C–H stretches of acrolein with 4 quanta

In acrolein (SMILES C=CC=O), with the dihedral O–C–C–C near 180°, take 2 C–H bonds that share their C atom, namely those of the CH₂ group, and no other motion. With Δrᵢ a bond's extension and Morse parameters a = (1.91, 1.92) Å⁻¹, let xᵢ = aᵢΔrᵢ ∈ ℝ, pᵢ = −i∂/∂xᵢ and yᵢ = 1 − exp(−xᵢ). Masses, angles and B3LYP/def2-SVP force constants, rounded, give in cm⁻¹

H = 66.1p₁² + 66.8p₂² − 4.67p₁p₂ + 38900y₁² + 37800y₂² + 100y₁y₂.

With eigenvalues E₀ ≤ E₁ ≤ … counted by multiplicity, enclose the cluster E₁₀ to E₁₄, in which the bonds share 4 quanta. All claims are about this model, not about experiment.

Bounds, including derived ones and the highest Ritz value, are rounded outwards (lower ones down, upper ones up), and the fraction paid for each cross term is rounded up. Percentages come from the printed numbers.

Uncoupled, the Morse levels are 3207.048(v + ½) − 66.1(v + ½)² for bond 1 and 3178.075(v + ½) − 66.8(v + ½)² for bond 2. In products of those states the cluster's diagonal energies are 14665.9 for |40⟩; 15032.7 for |31⟩; 15133.3 for |22⟩; 14967.7 for |13⟩; 14536.0 for |04⟩. Moving one quantum gives elements such as ⟨40|H|31⟩ = −91.1, ⟨31|H|22⟩ = −112.0, ⟨22|H|13⟩ = −111.9 and ⟨13|H|04⟩ = −90.9; for harmonic bonds 1 and 2 with a single quantum it would be −2.335·24.02 + 50/24.02 = −54.0, where 24.02 is the geometric mean of √(38900/66.1) and √(37800/66.8). The eigenvalues of this block are the usual local-mode estimate, and are not bounds.

To count levels, pay for each cross term out of its two squares (2|ab| ≤ a² + b²). That leaves 0.964 of the pᵢ² terms and 0.998 of the yᵢ² terms, so H is at least a sum of Morse oscillators with levels 3145.642(v + ½) − 63.7204(v + ½)² for bond 1 and 3117.223(v + ½) − 64.3952(v + ½)² for bond 2. It gives E₁₀ ≥ 14280.3, which is 234 too low. But it has just 15 states with at most 4 quanta, and the lowest of the others, |05⟩, proves E₁₅ ≥ 16753.6.

That is 1511 above the highest Ritz value in those 15 products, 15243.10, so Temple's inequality, with that Ritz vector's variance, gives E₁₄ ≥ 15228.25. For the other levels it would divide by spacings inside the cluster. Lehmann's method needs only the outer gap: if (H − λ)(H − 16753.6) is negative on a j-dimensional space, then E_(15−j) > λ. The table gives the distance between Lehmann's and Ritz's bounds before rounding (but with their floating-point margins), for three levels and for the widest in the cluster, which is also given relative to the cluster's spread of 725.

quanta in the basis | functions | E₀ | E₁₀ | E₁₄ | widest | widest/spread | time
≤ 4 | 15 | 0.00012 | 6.5 | 15 | 15 | 2.1% | 20 ms
≤ 6 | 28 | 2.1×10⁻⁶ | 1.3 | 0.92 | 2.9 | 0.40% | 20 ms
≤ 8 | 45 | 4.6×10⁻⁷ | 0.036 | 0.027 | 0.060 | 0.0083% | 60 ms
≤ 10 | 66 | 5.1×10⁻⁷ | 0.0017 | 0.0011 | 0.0019 | 0.00026% | 50 ms

The best enclosures are 3158.86446 ≤ E₀ ≤ 3158.86447 and the following. The last column is the Ritz state's weight on products with all quanta in one bond, uncertified.

level | enclosure | block's eigenvalue | which is | weight
E₁₀ | [14514.1425, 14514.1443] | 14516.33 | too high | 0.95
E₁₁ | [14640.1000, 14640.1018] | 14642.33 | too high | 0.93
E₁₂ | [14901.7626, 14901.7647] | 14904.75 | too high | 0.06
E₁₃ | [15027.8528, 15027.8547] | 15030.81 | too high | 0.05
E₁₄ | [15238.8549, 15238.8561] | 15241.38 | too high | 0.01

The same calculation encloses the lower clusters. The lowest 2 levels of a cluster span [105.79, 105.80] with 1 quantum, [77.231, 77.232] with 2, [90.282, 90.283] with 3 and [125.95, 125.96] with 4.

Gaps and ratios use the printed bounds unless stated. Intermediate decimals and uncertified values are each rounded from full precision.